Extended Bose–Hubbard model on the three-dimensional Lieb lattice at filling 1/2

Each site of the infinite three-dimensional Lieb lattice (A sites at the corners of cubes and B sites on their edges) holds any number of bosons, n = b†b. An A site (1/4 of all) has 6 neighbours, and a B site has 2 neighbours.
H = −Σ_⟨ij⟩ K_ij + (3/2) Σ_⟨ij⟩ n_i n_j + Σ u_i, with K_ij = b_i†b_j + h.c. and u = (3/2)n(n − 1).
Bound e, the lowest energy per site at mean density ⟨n⟩ = 1/2.

Bounds and percentage ranges are rounded outwards (lower ends down, upper ends up). Gaps and other percentages come from the printed numbers.

Anderson's bound writes H as a sum of overlapping cluster Hamiltonians h, each at least its lowest level. Single bonds need no chemical potential here. Each h conserves N = Σ n, so small N can be diagonalized (levels at or near the minimum are rounded down, to certified floors). For the tail of large N, h is bounded by a sum of one-site floors, since ±K_ij ≤ n_i + n_j, and n_i n_j ≥ 0.
A bond, from A to B, has h = −K₁₂ + (3/2)n₁n₂ + (1/6)u₁ + ½u₂. On |0, 2⟩, |1, 1⟩, |2, 0⟩ it is [3/2, −√2, 0; −√2, 3/2, −√2; 0, −√2, 1/2]. For N = 0…6 the lowest levels are 0, −1.0001, −0.843, 0.162, 1.731, 3.785, 6.322. For whole n the floor is 0.25n² − 1.25n ≥ n − 5 on A and 0.75n² − 1.75n ≥ n − 2.5 on B, so h ≥ N − 7.5, which is at least −0.5 from N = 7 on. So e ≥ 3/2 × (−1.0001) ≥ −1.501.

For the star of bonds around an A site, let h be u − 0.43n at the centre, plus the mean of 3u − 1.29n − 6K + 9n n_centre over its 6 neighbours. For N = 0…7 the lowest levels are 0, −2.774, −4.138, −4.6328, −4.6331, −4.338, −3.824, −3.075, and none is below −2.064 from there to N = 21. For whole n the floor is 1.5n² − 7.93n ≥ 2.8n − 18.92 on the centre and 0.75n² − 1.965n ≥ 2.8n − 7.545 on each of 6 tips, so h ≥ 2.8N − 64.19, which is at least −2.59 from N = 22 on. The stars add up to H with u replaced by u − 0.43n, so e ≥ 0.215 + 1/4 × (−4.6331) ≥ −0.944.

Trial states bound e from above. The best Gutzwiller product of one-site states that was found has probabilities P(0), P(1), … ≈ 0.519, 0.387, 0.086, 0.008, <0.001, … with |⟨b⟩| = 0.76 on A, and 0.574, 0.382, 0.043, 0.001, <0.001, … with |⟨b⟩| = 0.66 on B. From its unrounded amplitudes, on-site energy 0.1914, neighbours' interaction 0.621 and hopping −1.5027 give e ≤ −0.690. Products of clusters of 2 and 1 sites, holding 1/6 of the bonds, give −0.712. Those of 4 sites, holding 1/2 of the bonds, give −0.758.

In the table, a cluster's bonds first have equal weights within a class, each with its share of its ends. Then each u, n, K_ij and n_i n_j gets its own weight. The chemical potential is optimized for every entry. Sectors up to the listed N (lower for a row's smaller clusters) are certified one by one, on symmetric states, which hold the lowest level by Perron–Frobenius. A double star is a bond and every bond that touches it. An asterisk means that the tail's floor is reached, so a higher N could do better. Gaps from the reweighted bounds to −0.758 are relative to T = 1.51, the size of the hopping energy in the cluster product.
clusters | sites | N ≤ | states in the largest sector | e ≥ (equal) | e ≥ (reweighted) | gap | seconds
bonds | 2 | 24 | 25 | −1.501 | −1.501 | 49% | 0.1
stars | 7, 3 | 24 | 3221 | −1.015 | −0.944 | 12% | 1
double stars | 8 | 27 | 119633 | −0.958 | −0.925* | 11% | 110

For the double stars, leaving the weights of n, of u or of the bonds unoptimized gives −0.931, −0.931 or −0.951. With all weights free, also making equivalent sites agree on every P(n) up to n = 4 gives −0.921. Thus −0.921 ≤ e ≤ −0.758, and the Gutzwiller bound is too high by 4.5% to 16% of T.

With the hopping scaled by s, using reweighted stars:
s | e ≥ | Gutzwiller e ≤ | its largest |⟨b⟩|
1/4 | −0.076 | −0.022 | 0.50
1/2 | −0.220 | −0.113 | 0.61
3/4 | −0.545 | −0.344 | 0.68
5/4 | −1.364 | −1.080 | 0.83
3/2 | −1.789 | −1.487 | 0.87
2 | −2.648 | −2.322 | 0.91
As e is concave in s, the true hopping energy at s = 1 is at least (−2.648 + 0.758)/1 = −1.89 and at most (−0.758 + 0.22)/0.5 = −1.076.